Certified bond orders and spin densities of a triangular bipyramid in the Hubbard model

The five sites have one orbital each, and the nine bonds are 1–2–3–4, 1–3, 1–4, 1–5, 2–4, 2–5 and 3–5. The Hamiltonian is H = −t Σ hᵢⱼ + U Σ nᵢ↑nᵢ↓, where hᵢⱼ = Σσ (c†ᵢσ cⱼσ + h.c.) hops along a bond. Here t = −1 and U = 4, so energies are in units of |t|.

Consider the lowest state of this finite lattice model with five electrons and total spin S = Sᶻ = 1/2, or the equal mixture if there are several. We bound its expectation values of nine local operators X, such as h₁₂, Sᶻ₁, n₁↑n₁↓ and S₁·S₄. A bond's order is ⟨hᵢⱼ⟩/2.

Bounds are rounded outwards (lower ones down, upper ones up, after a tiny safety margin that can shift even round values). Ratios and percentages come from the printed numbers.

The one-electron levels are −1.646, −1 (twice), 0 and 3.646, so five free electrons leave an open shell, with three in the two orbitals at −1. A numerical eigenvector of spin 1/2 over 100 determinants shows that the lowest doublet has ⟨H⟩ ≤ −2.9120, against −2.6610 for the best determinant found, a correlation energy of 0.2510. So that doublet's ⟨X⟩ lies between the least and greatest values over all moments that obey its ceiling on ⟨H⟩, make ⟨A†B⟩ a positive semidefinite matrix, and have ⟨A†Z⟩ = 0 for Z = Σnᵢ − 5 and the total Sᶻ − 1/2 and S⁺. They are also invariant under the 12 permutations of the sites that preserve H. A and B run over 1, cᵢσ, nᵢ, nᵢ↑nᵢ↓, cᵢ↑cᵢ↓ and the spins Sᵢ and the families below, together with adjoints, spin-rotated images and i ↔ j.

level | added | moments | ⟨H⟩ ≥ | room under the ceiling | room/correlation energy | seconds for all X
1 | nᵢ↓cᵢ↑ on the 5 sites | 53 | −3.8964 | 0.9844 | 392% | 0.9
2 | Sᶻᵢcⱼ↑ + S⁻ᵢcⱼ↓ on the 9 bonds; Sᶻᵢcₖ↑ + S⁻ᵢcₖ↓ on the one pair i, k two bonds apart | 118 | −3.0137 | 0.1017 | 41% | 2.3
3 | nᵢcⱼ↑ on the 9 bonds; c†ⱼ↓cᵢ↑cᵢ↓ on the 9 bonds; c†ᵢσ cⱼσ′ and cᵢσ cⱼσ′ on the 9 bonds | 252 | −2.9265 | 0.0145 | 5.8% | 7.3
4 | stationarity conditions, ⟨[H, A†B]⟩ = 0, true of any eigenstate, for A and B of the form cᵢ↑ or nᵢ↓cᵢ↑ | 252 | −2.9223 | 0.0103 | 4.1% | 10

Each end of each interval on ⟨X⟩ has its own verified certificate.

X | level 1 | level 2 | level 3 | level 4 | symmetry-averaged trial state
h₁₂ | [−0.95, 0.10] | [−0.59, −0.08] | [−0.336, −0.109] | [−0.297, −0.125] | −0.126
h₁₄ | [−0.82, −0.19] | [−0.74, −0.48] | [−0.706, −0.596] | [−0.691, −0.617] | −0.689
h₁₂ − h₁₄ | [−0.73, 0.87] | [−0.08, 0.63] | [0.268, 0.585] | [0.323, 0.564] | 0.563
Sᶻ₁ | [−0.07, 0.31] | [0.00, 0.26] | [0.154, 0.254] | [0.166, 0.252] | 0.252
Sᶻ₄ | [−0.21, 0.36] | [−0.14, 0.25] | [−0.130, 0.019] | [−0.128, 0.001] | −0.128
n₁↑n₁↓ | [−0.01, 0.23] | [0.026, 0.147] | [0.033, 0.084] | [0.037, 0.074] | 0.038
n₄↑n₄↓ | [−0.01, 0.29] | [0.034, 0.182] | [0.090, 0.158] | [0.103, 0.145] | 0.144
S₁·S₂ | [−0.37, 0.35] | [−0.23, 0.20] | [0.004, 0.186] | [0.028, 0.184] | 0.183
S₁·S₄ | [−0.51, 0.02] | [−0.34, −0.04] | [−0.323, −0.196] | [−0.319, −0.213] | −0.318

Level 3 proves that ⟨h₁₂⟩ > ⟨h₁₄⟩. No level proves that the spin density on site 4 is negative, as in the trial state. Subtracting level 4's intervals of h₁₂ and h₁₄ would give [0.320, 0.566], 1.02 times as wide as bounding the difference itself. Stationarity narrows the intervals by 13% for Sᶻ₄ up to 38% for n₄↑n₄↓.

A worse trial state raises the ceiling. At level 3 the interval for h₁₄ then grows like this:

ceiling raised by | room | interval | width/√room
0 | 0.0145 | [−0.706, −0.596] | 0.91
0.01 | 0.0245 | [−0.715, −0.574] | 0.90
0.04 | 0.0545 | [−0.732, −0.525] | 0.89
0.2 | 0.2145 | [−0.772, −0.378] | 0.85

From the first row to the third, the width goes as the room to the power 0.48, near the ½ expected if the least energy at fixed ⟨X⟩ is quadratic in ⟨X⟩.